Is HSrF linear or bent?

Let ρ be the departure of the H–Sr–F angle of HSrF from 180°, in radians, and model the bend as motion in a whole plane with radius ρ. In cm⁻¹,

H = −3.7∇² + V, V = −1710.1ρ² + 1260ρ⁴.

V was fitted to CCSD(T)/def2-TZVPP energies along a relaxed scan, cut at ρ = 1.1 to suit the fit (rms error 20 cm⁻¹), and K = 3.7 comes from the mass-weighted length of that path's inner part; the rounded numbers define H. Its levels E(n, ℓ) have n radial nodes and angular momentum ℓ. Bound γ = 1 − 4[E(0,1) − E(0,0)]/[E(1,0) − E(0,0)], which is −1 for a harmonic linear molecule and +1 for a rigidly bent one. All claims are about this model, not about experiment.

Bounds, including derived ones, are rounded outwards (lower ones down, upper ones up). Slacks come from the printed numbers.

V is lowest, −580.2, at an angle of 132.8°. Put t = ρ². The uncertainty relation in sector ℓ is ⟨−∇²⟩⟨t⟩ ≥ (ℓ + 1)², so a line under V(t) gives a bound. V exceeds its tangent at t = b by 1260(t − b)². For ℓ = 0, b = 0.682 gives −586.06 + 2√(3.7·8.54), so E(0,0) ≥ −575. For ℓ = 1, b = 0.69 gives −599.89 + 4√(3.7·28.7), so E(0,1) ≥ −559. For ℓ = 2, b = 0.705 gives −626.25 + 6√(3.7·66.5), so E(0,2) ≥ −533.

From above, the radial function ρ^p exp(−kt) has ⟨tʲ⟩ = (p + 1)…(p + j)/(2k)ʲ and kinetic energy 2Kk(1 + ℓ²/p), or 2Kk at ℓ = 0. For ℓ = 0, p = 9 and k = 7.71 give kinetic energy 57.05 and ⟨V⟩ = −1109.01 + 582.90, so E(0,0) ≤ −469.0. For ℓ = 1, p = 9 and k = 7.67 give kinetic energy 63.06 and ⟨V⟩ = −1114.80 + 589.00, so E(0,1) ≤ −462.7. For ℓ = 2, p = 9 and k = 7.56 give kinetic energy 80.81 and ⟨V⟩ = −1131.02 + 606.26, so E(0,2) ≤ −443.9.

Barta's bound, the least local energy Hψ/ψ of a nodeless radial function, can follow the shape of V. The function exp(−15.13t)(1 + 1.28t)^21 has local energy

(−173.9 − 3180.18t + 3984.66t² − 5127.08t³ + 2064.38t⁴)/(1 + 1.28t)²,

which dips to −475.87 at t = 0.55. The table gives its minimum, checked by Sturm's theorem, and each bound's slack, which is its distance to the opposite bound in the last row of the final table, relative to the zero-point energy 107.9.

ℓ | Barta's function | bound | slack | slack of the tangent | slack from above
0 | exp(−15.13t)(1 + 1.28t)^21 | −475.9 | 3.3% | 95% | 3.0%
1 | ρ exp(−16.42t)(1 + 1.01t)^25 | −468.4 | 2.4% | 86% | 2.8%
2 | ρ² exp(−18.27t)(1 + 0.811t)^31 | −448.4 | 1.6% | 80% | 2.5%

E(1,0) has a node, so Barta's bound does not reach it. Write V = −1814.4 + 1313.9ρ² + 1260(ρ² − 1.2)², and replace the square of R = ρ² − 1.2 by RPR ≤ R², where P projects on N states of the oscillator in front, as Bazley and Fox do. That lowers every level and leaves a finite matrix. With Ritz values from above, in N + 1 states:

N | E(0,0) | E(0,1) | E(0,2) | E(1,0) | γ | time
2 | [−1121, −296] | [−985, −340] | [−849, −356] | [−839, −9] | no bound | 10 ms
4 | [−596, −454] | [−498, −459] | [−451.3, −444.8] | [−381, −199] | [−6.6, 1.0] | 10 ms
6 | [−475.4, −472.0] | [−467.5, −465.5] | [−447.26, −446.53] | [−275.2, −266.8] | [0.79, 0.92] | 20 ms
8 | [−472.316, −472.285] | [−465.799, −465.760] | [−446.654, −446.631] | [−267.67, −267.43] | [0.8718, 0.8734] | 20 ms
10 | [−472.28873, −472.28813] | [−465.76589, −465.76493] | [−446.63451, −446.63385] | [−267.483, −267.471] | [0.872585, 0.872624] | 20 ms
12 | [−472.28824, −472.28821] | [−465.76510, −465.76506] | [−446.63397, −446.63394] | [−267.47332, −267.47300] | [0.872603, 0.872605] | 20 ms

So in this model HSrF is quasi-linear, on the bent side. Its ground level lies below the barrier to linearity, by about 472 cm⁻¹. E(1,0) − E(0,2), which is zero for an oscillator, lies in [179.16, 179.17].

Gaps and ratios use the printed bounds unless stated. Intermediate decimals and uncertified values are each rounded from full precision. The verdict uses the row N = 12.